Delsarte–Yudin bounds for 190 particles on the sphere S⁵ with the Riesz repulsion 1/r²

N = 190 classical particles lie on the unit sphere in ℝ⁶, and r is the chord between two. The energy E sums 1/r² over all 17955 pairs, and E₀ is its minimum.

Bounds are rounded outwards (lower ones down, upper ones up). Gaps come from the printed bounds, and shares of the gap are rounded so that they add up.

With t = x·y = 1 − r²/2, a pair has f(t) = 1/(2 − 2t). The zonal polynomials of S⁵ are P₁ = t, P₂ = (6t² − 1)/5, P₃ = (8t³ − 3t)/5, P₄ = (80t⁴ − 48t² + 3)/35, P₅ = (24t⁵ − 20t³ + 3t)/7, P₆ = (112t⁶ − 120t⁴ + 30t² − 1)/21, P₇ = (128t⁷ − 168t⁵ + 60t³ − 5t)/15, … By the addition theorem, each structure factor S_k = 1 + (1/95) Σ_pairs P_k(t) is a sum of squares. For h = Σ c_k P_k,
E = 18050 c₀ − 95 h(1) + Σ_pairs (f − h) + 95 Σ_(k≥1) c_k S_k,
so E₀ ≥ 18050 c₀ − 95 h(1) if h ≤ f and c₁, c₂, … ≥ 0.

Where should h touch f? The uniform moments are ⟨t^j⟩ = 0, 1/6, 0, 1/16, 0, 1/32, 0, 7/384, 0, … If S₁ to S_m vanished, a particle's 189 partners would have Σ t^j = 190⟨t^j⟩ − 1 = −1, 92/3, −1, 87/8, −1, 79/16, −1, 473/192, −1, … up to j = m. Rule m, the Gauss or Radau quadrature for these sums, puts w partners at each root t of a polynomial. As f's derivatives are nonnegative, its Hermite interpolant there is an h ≤ f. Each has c_k ≥ 0, and proves E₀ ≥ 95 Σ w f. The last column is the rule's own 1 + Σ w P_(m+1)(t), which no real configuration can make negative. All entries are calculated from the unrounded t and w.
m | polynomial | t (w) | f(t) | lower bound | S_(m+1)
1 | 189t + 1 | −0.005 (189) | 0.4974 | 8930 | −37
2 | (t + 1)(564t − 89) | −1 (26.62), 0.158 (162.38) | 0.2500, 0.5937 | 9790 | −40
3 | 549t² + 15t − 89 | −0.417 (92.54), 0.389 (96.46) | 0.3530, 0.8186 | 10604 | −13
4 | (t + 1)(712t² − 148t − 89) | −1 (6.69), −0.265 (109.13), 0.472 (73.17) | 0.2500, 0.3954, 0.9478 | 10846 | −14
5 | 1304t³ + 120t² − 459t − 15 | −0.625 (39.25), −0.033 (102.27), 0.566 (47.48) | 0.3076, 0.4843, 1.152 | 11047 | −5.5
6 | (t + 1)(5920t³ − 936t² − 1776t + 117) | −1 (2.16), −0.508 (55), 0.065 (93.48), 0.602 (38.36) | 0.2500, 0.3315, 0.5345, 1.256 | 11107.2 | −4.7
7 | 4520t⁴ + 1400t³ − 2292t² − 420t + 117 | −0.758 (15.28), −0.340 (64.01), 0.160 (78.07), 0.628 (31.64) | 0.2845, 0.3731, 0.5951, 1.345 | 11138.7 | −0.34
8 | (t + 1)(4680t⁴ + 1240t³ − 2340t² − 372t + 117) | −1 (0.24), −0.735 (16.93), −0.325 (63.8), 0.166 (76.73), 0.630 (31.31) | 0.2500, 0.2882, 0.3772, 0.5995, 1.350 | 11139.8 | 4.3
At m = 9, 96t⁵ + 840t⁴ + 200t³ − 420t² − 72t + 21 has a root outside (−1, 1). Rule 8 has S₁₀ = 3.9, S₁₁ = −2.7, S₁₂ = −0.23, S₁₃ = 2.0, S₁₄ = 1.3.

For an explicit h of degree 6, round the nodes to −1, −0.5, −0.5, 0.1, 0.1, 0.6, 0.6 (doubled where h is tangent). Calculated unrounded and shown to 5 decimals, f's divided differences are
order 0: 0.25, 0.33333, 0.33333, 0.55556, 0.55556, 1.25, 1.25
order 1: 0.16667, 0.22222, 0.37037, 0.61728, 1.38889, 3.125
order 2: 0.11111, 0.24691, 0.41152, 1.54321, 3.47222
order 3: 0.12346, 0.27435, 1.02881, 3.85802
order 4: 0.13717, 0.68587, 2.57202
order 5: 0.34294, 1.71468
order 6: 0.85734
h = 0.25 + 0.16667(t + 1) + 0.11111(t + 1)(t + 0.5) + 0.12346(t + 1)(t + 0.5)² + 0.13717(t + 1)(t + 0.5)²(t − 0.1) + 0.34294(t + 1)(t + 0.5)²(t − 0.1)² + 0.85734(t + 1)(t + 0.5)²(t − 0.1)²(t − 0.6)
= 0.49923 + 0.51337t + 0.46648t² + 0.25377t³ + 0.56584t⁴ + 1.37174t⁵ + 0.85734t⁶
= 0.63913 + 0.86574 P₁ + 0.93957 P₂ + 0.87306 P₃ + 0.64943 P₄ + 0.40009 P₅ + 0.16075 P₆.
Here f − h = (t + 1)(t + 0.5)²(t − 0.1)²(t − 0.6)² f⁽⁷⁾(ξ)/5040 ≥ 0, h(1) = 4.5278 and E₀ ≥ 11106.

Rule 8 violates S₁₁ ≥ 0. Linear programs go further, with h ≤ f proved in interval arithmetic.
degree | k > 8 held at S_k ≈ 0 | nearest shells t (w) with w ≥ 0.01, uncertified | lower bound | next S_k ≤ −0.002 (k ≤ 26) | seconds
11 | 11 | −0.246 (54.88), 0.187 (71), 0.633 (30.36) | 11142.5 | S₁₂ = −1.4 | 0.07
12 | 11, 12 | −0.16 (42.9), 0.201 (65.86), 0.634 (29.97) | 11143.2 | S₁₃ = −0.54 | 0.06
13 | 11, 12, 13 | −0.082 (35.39), 0.215 (60.48), 0.636 (29.6) | 11143.9 | – | 0.07

The best of 315 numerical descents has, numerically, 190 inequivalent sites, with t from −0.917 to 0.745. Its verified energy gives 11143.9 ≤ E₀ ≤ 11156.7. Random positions average 11970.0, so the correlation energy (the amount that the upper bound saves) is 813.3. Relative to the correlation energy, the gap is 274% at degree 1, 168% at 2, 68% at 3, 38% at 4, 13% at 5, 6.1% at 6, 2.2% at 7, 2.1% at 8, 1.7% at 11, 1.7% at 12 and 1.6% at 13.

Of the remaining gap of 12.8, Σ (f − h) supplies 57.8% (all shares are uncertified, and from unrounded values). Here the trial's pairs are assigned to the relaxed optimum's nearest shell in t:
r | partners, relaxed | partners, trial | share of gap
0.854 | 29.6 | 31.21 | 48.3%
1.253 | 60.5 | 57.49 | 6.4%
1.471 | 35.4 | 38.58 | 0.4%
1.652 | 41.4 | 35.58 | 0.1%
1.777 | 13.3 | 18.15 | 0.1%
1.899 | 8.85 | 7.99 | 2.5%
The S_k supply 42.2%, with 2.3% from those that the next table leaves out. Forbidding P_k at degree 13 adds the last column to the relative gap. A 0 means zero within the solvers' tolerance.
k | c_k | relaxed S_k | trial S_k | share of gap | loss
1 | 0.885 | 0 | 5.6×10⁻⁸ | under 0.1% | 611%
2 | 0.998 | 0 | 3.9×10⁻⁵ | under 0.1% | 236%
6 | 0.290 | 0 | 0.019 | 4.1% | 10%
7 | 0.115 | 0 | 0.080 | 7.0% | 3.3%
8 | 0 | 0.63 | 1.4 | 0% | 0
9 | 0 | 3.8 | 2.9 | 0% | 0
10 | 0 | 2.1 | 1.2 | 0% | 0
11 | 0.0347 | 0 | 0.48 | 12.4% | 0.48%
12 | 0.0194 | 0 | 0.55 | 8.0% | 0.18%
13 | 0.0170 | 0 | 0.65 | 8.4% | 0.095%

No slack term can exceed the gap, so a ground state has every r ≥ 0.23 (by interval bounds on the last f − h; the trial's least is 0.714) and S₁ ≤ 12.8/(95c₁) ≤ 0.16, or |Σx| ≤ 5.6.